Ground-state bootstrap of a Kerr oscillator with one-photon driving

A bosonic mode a has, with no cut-off on the number of quanta,
  H = 0.25a†³a³ + 0.5a†²a² − 3a†a − 0.5(a† + a) + 0.1(a†³a + a†a³).
Bound its lowest eigenvalue E₀ on both sides.

Bounds, including derived ones, are rounded outwards (lower ones down, upper ones up). Widths, growth factors and percentages come from the printed numbers, and keep two significant digits.

Means are taken in a ground state, averaged over complex conjugation, so they are real. The equation of motion is
  [a, H] = 0.75a†²a³ + 0.3a†²a + a†a² + 0.1a³ − 3a − 0.5
For y(m, n) = ⟨a†ᵐaⁿ⟩, stationarity is the recursion
  0.75(m − n) y(m + 2, n + 2) + 0.1(m − 3n) y(m + 2, n) + 0.25(m − n)(3m + 3n + 1) y(m + 1, n + 1) + 0.1(3m − n) y(m, n + 2) − 0.3n(n − 1) y(m + 1, n − 1) + 0.25(m − n)(m² + mn + n² − m − n − 12) y(m, n) + 0.3m(m − 1) y(m − 1, n + 1) + 0.5n y(m, n − 1) − 0.5m y(m − 1, n) − 0.1n(n − 2)(n − 1) y(m, n − 2) + 0.1m(m − 2)(m − 1) y(m − 2, n) = 0
Some of its first cases, as ⟨[O, H]⟩ = 0, are
  O = a: 0.75⟨a†²a³⟩ + 0.1⟨a³⟩ + 1.3⟨a†a²⟩ − 3⟨a⟩ − 0.5 = 0
  O = a²: 1.5⟨a†²a⁴⟩ + 0.2⟨a⁴⟩ + 3.5⟨a†a³⟩ + 0.6⟨a†²a²⟩ − 5⟨a²⟩ + 0.6⟨a†a⟩ − ⟨a⟩ = 0
  O = a†a²: 0.75⟨a†³a⁴⟩ − 0.1⟨a†a⁴⟩ + 3⟨a†²a³⟩ − 1.4⟨a†a²⟩ + 0.5⟨a²⟩ − ⟨a†a⟩ = 0
  O = a³: 2.25⟨a†²a⁵⟩ + 0.3⟨a⁵⟩ + 7.5⟨a†a⁴⟩ + 0.9⟨a†²a³⟩ − 4.5⟨a³⟩ + 1.8⟨a†a²⟩ − 1.5⟨a²⟩ + 0.6⟨a⟩ = 0
No operator lowers the ground energy, so ⟨O†[H, O]⟩ ≥ 0:
  O = a: −0.75⟨a†³a³⟩ − 0.4⟨a†a³⟩ − ⟨a†²a²⟩ + 3⟨a†a⟩ + 0.5⟨a⟩ ≥ 0
  O = a†: 0.75⟨a†³a³⟩ + 0.4⟨a†a³⟩ + 3.25⟨a†²a²⟩ + 0.6⟨a²⟩ − ⟨a†a⟩ − 0.5⟨a⟩ − 3 ≥ 0
  O = a†a: −0.4⟨a†a³⟩ + 0.5⟨a⟩ ≥ 0
  O = a²: −1.5⟨a†⁴a⁴⟩ − 0.8⟨a†²a⁴⟩ − 3.5⟨a†³a³⟩ − 0.6⟨a†a³⟩ + 5⟨a†²a²⟩ + ⟨a†a²⟩ ≥ 0
  O = a†²: 1.5⟨a†⁴a⁴⟩ + 0.8⟨a†²a⁴⟩ + 15.5⟨a†³a³⟩ + 4.6⟨a†a³⟩ + 34⟨a†²a²⟩ − ⟨a†a²⟩ + 4.8⟨a²⟩ + ⟨a†a⟩ − 2⟨a⟩ − 10 ≥ 0

For a short certificate, H equals −5.95 + v†Gv, where the positive pivots of G's Gaussian elimination show that it is a sum of squares:
  v = (a†a², a†a, a, a†, 1), G = [0.25, 0, −0.2631, 0.1, −0.2465; 0, 0.7762, 0.23557, 0.01093, −2.086; −0.2631, 0.23557, 0.35286, −0.1, −0.379; 0.1, 0.01093, −0.1, 0.04294, −0.13193; −0.2465, −2.086, −0.379, −0.13193, 5.90706], pivots ≈ 0.25, 0.78, 0.0045, 0.0020, 0.050
So E₀ ≥ −5.95. With squares only, the optimum has ⟨(a†a − 2)(a†a − 3)⟩ = −0.024, which no whole number of quanta allows. Imposing (a†a − 1)(a†a − 2) ≥ 0, (a†a − 2)(a†a − 3) ≥ 0 and (a†a − 3)(a†a − 4) ≥ 0, chosen near the mean number of quanta that diagonalization gives, closes 2.9% of its distance from the best upper bound found below.

By themselves, squares O†O with O above degree 3 add nothing, since their leading terms can't cancel. They count in the rows that impose both ⟨O†O⟩ ≥ 0 and ⟨O†[H, O]⟩ ≥ 0, which do not use the products. The table has the least and greatest ⟨H⟩ that the constraints allow, for all O up to a degree, from exactly checked semidefinite duals. The width between them is relative to 2.36, the best upper bound's gain over the best coherent state, whose energy is about −3.402.

constraints | free moments | lower | upper | width | seconds
squares only | 15 | −5.8133 | none | — | 0.02
squares and such products | 15 | −5.8117 | none | — | 0.04
both, degree 3 | 17 | −5.8131 | −5.49 | 0.14 | 0.06
both, degree 4 | 22 | −5.75883 | −5.75822 | 2.6×10⁻⁴ | 0.09
both, degree 5 | 27 | −5.75872767 | −5.75872766 | 4.2×10⁻⁹ | 0.2

A trial state with 70 oscillator states gives E₀ ≤ −5.75872766. With constraints left out at degree 4, each bound's distance from the opposite end of the best interval, [−5.75872767, −5.75872766], grows by the factor in brackets:

restriction | lower | upper
O above degree 3 only annihilates | −5.809 (×490) | −5.55 (×410)
O above degree 3 has at most one creation operator | −5.807 (×470) | −5.61 (×290)
⟨O†[H, O]⟩ ≥ 0 only to degree 3, stationarity kept | −5.803 (×430) | −5.63 (×250)
⟨O†O⟩ only to degree 3 | −5.806 (×460) | −5.706 (×100)

With ⟨H⟩ at most the trial state's energy, the constraints bound other means, beside uncertified values.

mean of | certified at degree 4 | an optimum with squares only
a†a | [2.30689, 2.30755] | 2.37
a†²a² | [3.2933, 3.2963] | 3.44
a† + a | [1.9369, 1.9392] | 1.77
a†² + a² | [0.17820, 0.17903] | 0.042

The best coherent state, rounded to a = 0.8 − i, gives E₀ ≤ −3.390. On the Fock states |0⟩, |1⟩, |2⟩, |3⟩, |5⟩,
  H = [0, −0.5, 0, 0, 0; −0.5, −3, −0.5√2, 0.1√6, 0; 0, −0.5√2, −5, −0.5√3, 0; 0, 0.1√6, −0.5√3, −4.5, 0.6√5; 0, 0, 0, 0.6√5, 10],
and the vector (0.02, 0.2, 1, 0.72, −0.06) gives E₀ ≤ −5.75786. The ratio ⟨a†²a²⟩/⟨a†a⟩² is in [0.6184, 0.6195], so the number distribution is narrower than Poisson's.